The low levels of Li₂He₂H₄¹³⁺ as a piece of the triangular lattice

Nuclei 1–8, of charges 3, 1, 1, 2, 2, 1, 1, 3, are fixed in the xy plane at (0,1), (2,1), (3,0), (3,2), (4,1), (4,3), (5,2) and (7,2), with x in units of 0.3 and y in units of 0.3√3. An electron in ℝ³, at distances r₁, …, r₈ from them, has H = −½Δ − 3/r₁ − 1/r₂ − 1/r₃ − 2/r₄ − 2/r₅ − 1/r₆ − 1/r₇ − 3/r₈ in atomic units. Which levels lie below −9.68, and in what order?

Bounds are rounded outwards (lower ones down, upper ones up). Gaps come from the printed bounds.

The point group C₂h makes the sites within {1,8}, {2,7}, {3,6} and {4,5} equivalent. Its 4 symmetry sectors are named here by a function that belongs to each, about the centroid, (s) being the invariant one. The second level of (s) is called 2(s). One s orbital on each of the 8 sites spans 4×(s) and 4×(x), and the 24 p orbitals span 8×(s), 8×(x), 4×(z) and 4×(xz).

The table gives the distances Rᵢⱼ and, from their unrounded values, the potential of the other charges Zⱼ and ⟨H⟩ (rounded up) in each nucleus's own 1s orbital.
site | to 1 | to 2 | to 3 | to 4 | to 5 | to 6 | to 7 | to 8 | Σ Zⱼ/Rᵢⱼ | 1s energy
1 | 0 | 0.6 | 1.04 | 1.04 | 1.2 | 1.59 | 1.59 | 2.16 | 8.87 | −13.2
2 | 0.6 | 0 | 0.6 | 0.6 | 0.6 | 1.2 | 1.04 | 1.59 | 17.0 | −10.4
3 | 1.04 | 0.6 | 0 | 1.04 | 0.6 | 1.59 | 1.2 | 1.59 | 13.2 | −9.58
4 | 1.04 | 0.6 | 1.04 | 0 | 0.6 | 0.6 | 0.6 | 1.2 | 14.7 | −14.7

By Birman–Schwinger, the levels below −(4.4)²/2 are as many as the eigenvalues above 4.4 of Σ ZᵢPᵢₙ/n, where Zᵢ is site i's charge and Pᵢₙ projects on its shell n of Sturmians (hydrogen orbitals with exponent 4.4) in the inner product of −½Δ + 9.68. Past shell N, replacing 1/n by 0 can only lower that count, and by 1/(N+1) only raise it. The larger count is finite once 14/(N+1) < 4.4, from N = 3 on. Interval arithmetic gives these numbers of levels in each sector, and of states in all:
N | (s) | (x) | (z) | others | states | time
2 | ≥1 | ≥0 | ≥0 | ≥0 | ≥1 | 20 ms
3 | 1–5 | 1–4 | 0–1 | 0–1 | 2–11 | 50 ms
4 | 1–3 | 2–3 | 0–1 | 0 | 3–7 | 60 ms
6 | 2 | 2–3 | 1 | 0 | 5–6 | 0.2 s
8 | 2 | 2 | 1 | 0 | 5 | 0.5 s
So exactly 5 states, not counting spin, lie below −9.68.

Moving the exponent from 4.4 until a count changes encloses each level E.
level | N=4 (0.2 s) | N=6 (0.4 s) | N=10 (2.9 s) | functions | last gap/(−E)
1(s) | [−17.4, −15.5] | [−17.13, −16.87] | [−17.068, −17.027] | 880 | 0.2%
2(s) | [−14.7, −9.5] | [−13.3, −11.4] | [−12.77, −12.46] | 880 | 2%
1(x) | [−15.6, −11.7] | [−14.51, −13.53] | [−14.26, −14.09] | 880 | 1%
2(x) | [−12.8, −10.3] | [−12.36, −11.96] | [−12.284, −12.238] | 880 | 0.4%
1(z) | [−10.7, −9.1] | [−10.45, −10.27] | [−10.4277, −10.4184] | 660 | 0.09%
Of 8 pairs of levels in different sectors, these columns order 3, 7 and 8. N = 10 proves 1(s) < 1(x) < 2(s) < 2(x) < 1(z).

The first excitation, to 1(x), costs between 2.76 and 2.98.

With all lengths times 0.5, N = 10 gives 1(s) in [−28.199, −28.174], 1(x) in [−20.905, −20.827], 2(s) in [−15.16, −15.02], 2(x) in [−16.870, −16.851] and 1(z) in [−14.9609, −14.9550]. So on the way 2(s) crosses 2(x).